The Hartree–Fock weight in BH₃⁻, from energy moments

BH₃⁻ is trigonal planar, in the yz plane with one bond along z. It has B–H = 1.23 Å. Ĥ is the Coulomb Hamiltonian of 7 electrons (2 more are frozen) in 7 orbitals: 2a₁′² 1e′⁴ 1a₂″¹ of Hartree–Fock (ROHF) in aug-cc-pVDZ, and the 3 virtual combinations closest to the STO-3G space. Its rounded integrals define a finite-basis problem, not the continuum one. Energies are in mEh, with totals counted from E(ROHF) = −26.363 Eh. The spin-averaged Fock levels are 2a₁′ −473 (52% on H), 1e′ −268 (58% on H), 1a₂″ 126, 3a₁′ 800 (52% on B) and 2e′ 882 (58% on B). Percentages are uncertified weights of orbitals on sets of like atoms and, below, of vectors in excitations i → a of the ROHF determinant (only the largest are listed).

ψ is the lowest of 188 ²B₁ states (in C₂v), with energy E₀. Bound w = |⟨Φ|ψ⟩|², for the ROHF determinant Φ, from its Lanczos coefficients a_k (diagonal) and b_k, which encode its energy moments, and a sharp floor under the second level. Bounds are rounded outwards. Widths are taken from the printed bounds; other table entries, intermediate steps and diagnostics use unrounded values.

As exceptions, (V/D)², the share of the variance and the share of the slack come from the printed numbers.

The second ²B₁ level (65% 1e′ → 3a₁′), rounded down, is β = 564. A verified Cholesky factorization of Ĥ − β plus a rank-one term proves that only ψ lies below it (this step needs the whole matrix, and is not timed below). So w is Φ's whole weight below 564. These are the heaviest excitations in ψ, each with the norm V and mean energy D of its part of ĤΦ, and the first-order weight (V/D)² (all uncertified):
excitation | coupling V | energy D | (V/D)² | weight in ψ
2a₁′ 1e′ → 3a₁′ 2e′ | 151 | 1910 | 0.0063 | 0.0087
1e′² → 2e′² | 149 | 1651 | 0.0081 | 0.0087
1e′² → 3a₁′² | 78 | 1535 | 0.0026 | 0.0030
1e′² → 3a₁′ 2e′ | 79 | 1607 | 0.0024 | 0.0030
2a₁′² → 3a₁′² | 64 | 1844 | 0.0012 | 0.0013

Their V² make up 92% of the variance, b₁² = 258.15². With a₁ = 0, Cantelli's inequality gives w ≥ 564²/(564² + 258.15²) ≈ 0.826. Next, a₂ = 1603.33, so the Ritz values are 801.665 ∓ √(801.665² + 258.15²) = −40.54 and 1643.87. As E₀ is below the first, averaging (Ĥ − 1643.87)² in Φ gives w ≤ (258.15² + 1643.87²)/1684.41² ≈ 0.976 (Gauss). For the other side, the pivots of the Lanczos matrix minus β start from d₁ = −564, with d₂ = 1603.33 − 564 + 258.15²/564 = 1157.5. Closing the chain with a* = β + b₂²/d₂ = 564 + 408.64²/1157.5 = 708.3 makes β an eigenvalue, with the levels −46.6, 564 and 1794.2 (Gauss–Radau) and the lowest eigenvector (1, −0.1807, 0.0978). No spectrum with these moments has less weight below β (Chebyshev–Markov–Stieltjes), so w ≥ 1/(1 + 0.1807² + 0.0978²) ≈ 0.959.

Repeating this for 7 steps (0.7 ms to find a_k and b_k), the lowest levels also enclose E₀ (Lehmann, Ritz). The last column uses the uncertified w = 0.97246:
k | a_k | b_k | d_k | a* | E₀ ≥ | E₀ ≤ | w ≥ | w ≤ | width/(1 − w)
1 | 0 | 258 | −564 | 446 | −118.2 | 0 | 0.826 | 1 | 6.3
2 | 1603 | 409 | 1157 | 708 | −46.7 | −40.5 | 0.959 | 0.976 | 0.62
3 | 2565 | 897 | 1857 | 997 | −42.86 | −42.14 | 0.9709 | 0.9735 | 0.094
4 | 2453 | 1100 | 1456 | 1395 | −42.53 | −42.37 | 0.97218 | 0.97285 | 0.024
5 | 2892 | 1444 | 1497 | 1956 | −42.475 | −42.431 | 0.97241 | 0.97265 | 0.0087
6 | 2562 | 969 | 606 | 2113 | −42.4684 | −42.4589 | 0.972448 | 0.972511 | 0.0023
7 | 2947 | 976 | 834 | 1707 | −42.4670 | −42.4651 | 0.972457 | 0.972472 | 0.00054

At k = 3, 60% of the slack is in the lower bound, whose spectrum puts 0.0048 at 564. The true second level has no weight, and the heaviest excited levels have 0.0073 at 1352 (42% 1e′² → 3a₁′²), 0.010 at 1439 (44% 1e′² → 3a₁′ 2e′) and 0.0044 at 1765 (35% 1e′² → 2e′²), uncertified. Lowering β to 261 or 79 would leave w ≥ 0.9659 or 0.937. Knowing E₀ = −42.47 would give Eckart's w ≥ 564/606.47 ≈ 0.929, and Gordon's w ≤ 1/(1 + (42.47/258.15)²) ≈ 0.974, and then [0.9706, 0.9728] at k = 2, [0.97226, 0.97256] at k = 3 and [0.972434, 0.972492] at k = 4.

Varying B–H, with new orbitals each time:
B–H | b₁ | a₂ | b₂ | β | w ≥ (Cantelli) | w at k = 2 | w later | heaviest excitation
1.10 Å | 256 | 1882 | 401 | 705 | 0.883 | [0.9741, 0.9825] | [0.9799, 0.9811] at k = 3 | 0.70% 1e′² → 2e′²
1.23 Å | 258 | 1603 | 409 | 564 | 0.826 | [0.959, 0.976] | [0.9709, 0.9735] at k = 3 | 0.87% 2a₁′ 1e′ → 3a₁′ 2e′
1.40 Å | 259 | 1319 | 424 | 405 | 0.709 | [0.925, 0.966] | [0.9558, 0.9583] at k = 4 | 1.3% 2a₁′ 1e′ → 3a₁′ 2e′
1.70 Å | 257 | 968 | 446 | 207 | 0.393 | [0.784, 0.942] | [0.9112, 0.9135] at k = 6 | 2.4% 2a₁′ 1e′ → 3a₁′ 2e′
2.00 Å | 252 | 739 | 452 | 74 | 0.079 | [0.473, 0.914] | [0.8453, 0.8490] at k = 7 | 3.7% 2a₁′ 1e′ → 3a₁′ 2e′

So w falls at each step from 1.10 Å to 2.00 Å.